Cutting a 2×8 ladder into fragments: lower bounds in the Hubbard model

The 16 sites have one orbital each, and the 22 bonds are 1–2–…–8, 9–10–…–16, 1–9, 2–10, 3–11, 4–12, 5–13, 6–14, 7–15 and 8–16. The Hamiltonian is H = −t Σ hᵢⱼ + U Σ nᵢ↑nᵢ↓, where hᵢⱼ = Σσ (c†ᵢσ cⱼσ + h.c.) hops along a bond. Here t = 1 and U = 4, so energies are in units of t.

We bound E₀, the lowest energy of this finite lattice model with 15 electrons, using interacting pieces of at most six sites.

Bounds are rounded outwards (lower ones down, upper ones up, after a tiny safety margin that can shift even round values), unless marked “about”. Gaps and percentages come from the printed numbers.

From above, the best determinant found gives −10.027 and a matrix-product state of bond dimension 200 gives E₀ ≤ −11.820, with a hopping energy of −17.8. For a lower bound, put xᵢ = nᵢ − 1 and qᵢ = xᵢ²/2. Since Σxᵢ = −1, the on-site terms equal 4Σqᵢ − 2, and any multiple μ(Σxᵢ + 1) can be subtracted. If H is cut into pieces, E₀ is at least the sum of their lowest eigenvalues, each taken over all electron numbers N and spins S (Anderson's bound).

Start with the bonds. Each term is shared equally among those of the 22 pieces that contain it. Here μ = −2.4, which leaves a constant of 0.4. Like pieces share a row.

piece | how many | N, S | energy ≥
−h₁₂ + 2q₁ + (4/3)q₂ + 1.2x₁ + 0.8x₂ | 4 | 2, 0 | −1.350
−h₁₉ + 2(q₁ + q₉) + 1.2(x₁ + x₉) | 2 | 2, 0 | −1.237
−h₂₃ + (4/3)(q₂ + q₃) + 0.8(x₂ + x₃) | 16 | 2, 0 | −1.442

So E₀ ≥ 0.4 − 4×1.350 − 2×1.237 − 16×1.442 = −30.546. The pieces' ground states disagree: ⟨q₁⟩ is 0.138 in {1, 9} but 0.158 in {1, 2} (the symmetry-averaged trial state has 0.108). Moving a little of a term to the piece where it contributes the higher energy raises the sum.

The next table tunes the shares, then adds a free-electron piece that spans the whole graph (its minimum is −Σ|one-electron levels|), and then lets overlapping pieces trade terms Sᵢ·Sⱼ, xᵢxⱼ and longer hops that cancel in the sum. Each entry has its own tuned μ. A piece that lies inside a larger one is dropped.

pieces | how many | sites in each | equal | tuned | free piece | trades | gap/hopping energy | seconds
bonds | 22 | 2 | −30.47 | −30.29 | −19.42 | −19.42 | 43% | 1
stars (a site and its neighbours) | 16 | 3–4 | −18.13 | −16.53 | −16.22 | −15.90 | 23% | 0.9
connected triples | 40 | 3 | −21.42 | −20.56 | −17.80 | −17.47 | 32% | 1.2
squares | 7 | 4 | −17.68 | −17.61 | −16.35 | −16.23 | 25% | 0.6
connected sets of four | 65 | 4 | −20.12 | −15.31 | −15.30 | −14.85 | 17% | 8.0
fused squares (joined in pairs where they share a bond) | 6 | 6 | −14.48 | −13.63 | −13.63 | −13.43 | 9.0% | 10
bonds with all their neighbours | 16 | 6 | −16.06 | −13.60 | −13.60 | −13.41 | 8.9% | 37

For the bonds with all their neighbours, the three steps remove 58%, 0% and 4% of the equal shares' gap. Without the free piece, the tuned bonds do worse than simply dropping U, which gives about −21.65.

Here is a whole certificate on the bonds with all their neighbours, with the shares from the column “tuned” rounded. Here μ = −1.09, which leaves a constant of −0.91. Copies are images under the symmetries of H. A piece's slack is its mean in the symmetry-averaged trial state less its bound.

piece | copies | N, S | energy ≥ | slack
0.01q₃ | 4 | 1, 1/2 | −0.001 | 0.002
−(h₁₂ + h₁₉ + h₉,₁₀) − 0.58(h₂₃ + h₁₀,₁₁) − 0.88h₂,₁₀ − 0.22h₃,₁₁ + 4(q₁ + q₉) + 3.34(q₂ + q₁₀) + 0.92(q₃ + q₁₁) + 1.09(x₁ + x₉) + 0.83(x₂ + x₁₀) + 0.45(x₃ + x₁₁) | 2 | 6, 0 | −2.884 | 0.180
−0.18(h₂₃ + h₄₅) − 0.39h₃₄ − 0.15h₃,₁₁ − 0.14h₄,₁₂ − 0.08h₁₁,₁₂ + 0.22q₂ + 1.2q₃ + 1.18q₄ + 0.19q₅ + 0.21q₁₁ + 0.2q₁₂ + 0.1(x₂ + x₅) + 0.19x₃ + 0.23x₄ + 0.06x₁₁ + 0.07x₁₂ | 4 | 5, 1/2 | −0.696 | 0.162
−0.24(h₂₃ + h₁₀,₁₁) − 0.12h₂,₁₀ − 0.23(h₃₄ + h₁₁,₁₂) − 0.34h₃,₁₁ − 0.11h₄,₁₂ + 0.44(q₂ + q₁₀) + 1.19(q₃ + q₁₁) + 0.36(q₄ + q₁₂) + 0.16(x₂ + x₁₀) + 0.21(x₃ + x₁₁) + 0.14(x₄ + x₁₂) | 2 | 6, 0 | −0.882 | 0.175
−0.03(h₃₄ + h₄,₁₂ + h₅₆ + h₅,₁₃) − 0.05h₄₅ − 0.01h₁₂,₁₃ + 0.03(q₃ + q₆ + q₁₂ + q₁₃) + 0.2(q₄ + q₅) + 0.01(x₃ + x₆ + x₁₂ + x₁₃) + 0.04(x₄ + x₅) | 2 | 5, 1/2 | −0.110 | 0.030
−0.27(h₃₄ + h₁₁,₁₂) − 0.14h₃,₁₁ − 0.29(h₄₅ + h₁₂,₁₃) − 0.4h₄,₁₂ − 0.15h₅,₁₃ + 0.44(q₃ + q₁₁) + 1.37(q₄ + q₁₂) + 0.47(q₅ + q₁₃) + 0.17(x₃ + x₁₁) + 0.31(x₄ + x₁₂) + 0.19(x₅ + x₁₃) | 2 | 5, 1/2 | −1.090 | 0.191

So E₀ ≥ −0.91 − 4×0.001 − 2×2.884 − 4×0.696 − 2×0.882 − 2×0.110 − 2×1.090 = −13.630. The slacks of all copies add up to 1.808, which is this certificate's gap up to rounding, and 36% of that lies in the piece on {2, 3, 4, 5, 11, 12} and its images. The best entry in the table of all the cuts gives −13.41 ≤ E₀ ≤ −11.820.